Bounds from concavity in the Hubbard model on a chain with four-rings and six sites per cell at n = 1

Spin-½ electrons move on an infinite one-dimensional lattice with sites A, B, C, D, E and F in each cell. Each cell's bonds, with the far end's cell offset in brackets, are of four types:
  α: A–C, F–D(1)
  β: A–E, B–F, A–E(1), F–B(1)
  γ: A–F
  δ: B–E
Coordination numbers are 4 for A and F, 3 for B and E, and 1 for C and D.

  H = −Σ_bonds t T_ij + Σ_sites (U/2) q_i²,

with T_ij = Σ_σ (c†_iσ c_jσ + h.c.) and q_i = n_i − 1. Here t = 1 and U = 5. There is n = 1 electron per site, and e is the ground-state energy per site. What do energy bounds at other values of U prove about w = ⟨∂H/∂U⟩ per site, in any ground state at U = 5?

Bounds on e and w are rounded outwards (lower ones down, upper ones up). Gaps come from the printed numbers.

Here w = (1/6)⟨q_i² on A and F⟩ + (1/6)⟨q_i² on B and E⟩ + (1/6)⟨q_i² on C and D⟩, averaged over equivalent terms. The ground state at U = 5 is a trial state at any other U, so e(U) ≤ e(5) + (U − 5)w. A lower bound at a larger U therefore limits w from below, and one at a smaller U from above.

Lower bounds come from Anderson's argument. In a symmetry-averaged state equivalent terms have equal means, so one cell of H has the same mean as any cluster operator h with the same total coefficient for each type of term. That mean is at least the lowest level of h over all particle numbers, or the sum of these if several clusters share h. The equivalent sites are A ~ F, B ~ E and C ~ D. The coefficients are optimized on the sites A0 B0 F0 D1 (I) and A0 A1 B1 E1 (II), and then on A0 B0 C0 E0 F0 B1 D1 E1, in 1 s a point. Sites are named by position, so B1 is site B of cell 1. Upper bounds are from matrix-product states of bond dimension up to 56. The gap between the two is given relative to the energy that the upper bound gains over uncorrelated sites, filled at random so as to minimize just the on-site terms. These have energy 0.

At U = 5, with sites numbered from 1 as listed, the coefficients on four sites round to
  h on I = −2 T_34 − 1.27 T_23 − T_13 + 4.44 q_3² + 5 q_4².
  h on II = −2.73(T_14 + T_24)/2 − T_34 + 0.56(q_1² + q_2²)/2 − 0.05 q_3² + 5.05 q_4².
With 0, 1, 2, … electrons the lowest levels are about 9.44, 2.53, −2.01, −2.415, −2.415, −2.415, −2.01, 2.53, 9.44 on I; 5.56, −0.32, −2.19, −2.370, −2.369, −2.370, −2.19, −0.32, 5.56 on II. The proved minima give e ≥ [−2.4150 − 2.3697]/6 ≥ −0.798.

At U = 10, the coefficients on four sites round to
  h on I = −2 T_34 − 1.23 T_23 − T_13 − 0.08 q_1² + 8.11 q_3² + 0.42 q_2² + 10 q_4².
  h on II = −2.77(T_14 + T_24)/2 − T_34 + 1.97(q_1² + q_2²)/2 − 0.08 q_3² + 9.66 q_4².
The levels are about 18.45, 7.12, −0.82, −1.429, −1.431, −1.429, −0.82, 7.12, 18.45 on I; 11.55, 1.38, −0.63, −1.383, −1.383, −1.383, −0.63, 1.38, 11.55 on II. The proved minima give e ≥ [−1.4313 − 1.3833]/6 ≥ −0.470.

The table's other lower bounds, including all those on 8 sites, come from separate certificates that are not shown. Unless stated otherwise, what follows uses the better lower bound in each row.
U | lower bound, 4 sites | lower bound, 8 sites | upper bound | gap
0 | −1.573 | −1.416 | – | –
1.25 | −1.312 | −1.140 | – | –
2.5 | −1.101 | −0.929 | −0.831 | 12%
3.75 | −0.933 | −0.768 | – | –
5 | −0.798 | −0.645 | −0.551 | 17%
7.5 | −0.601 | −0.477 | – | –
10 | −0.470 | −0.374 | −0.311 | 20%
15 | −0.316 | −0.258 | – | –
20 | −0.234 | −0.196 | – | –

The chords from U = 5 are:
  to 0: w ≤ (−0.551 + 1.416)/5 ≤ 0.173
  to 1.25: w ≤ (−0.551 + 1.140)/3.75 ≤ 0.158
  to 2.5: w ≤ (−0.551 + 0.929)/2.5 ≤ 0.152
  to 3.75: w ≤ (−0.551 + 0.768)/1.25 ≤ 0.174
  to 7.5: w ≥ (−0.477 + 0.551)/2.5 ≥ 0.029
  to 10: w ≥ (−0.374 + 0.551)/5 ≥ 0.035
  to 15: w ≥ (−0.258 + 0.551)/10 ≥ 0.029
  to 20: w ≥ (−0.196 + 0.551)/15 ≥ 0.023
So 0.035 ≤ w ≤ 0.152, from U = 10 and 2.5. The trial state has 0.080 (uncertified). With four sites the range is 0.023 to 0.203. The short chord to 7.5 is not the best, and over so small a step the gap 0.094 amounts to 0.038 in w.

At U = 2.5 the best chords go to 5 and 0: w ≥ (−0.645 + 0.831)/2.5 ≥ 0.074 and w ≤ (−0.831 + 1.416)/2.5 ≤ 0.234, against 0.150 in the trial state.
At U = 10 the best chords go to 20 and 7.5: w ≥ (−0.196 + 0.311)/10 ≥ 0.011 and w ≤ (−0.311 + 0.477)/2.5 ≤ 0.067, against 0.028 in the trial state.
Thus w falls by at least 0.007 from U = 2.5 to 10. Concavity also fills in the table: e(6.25) is at least the average of −0.645 and −0.477, so at least −0.561, and at most −0.551 + 1.25 × (0.152) ≤ −0.361.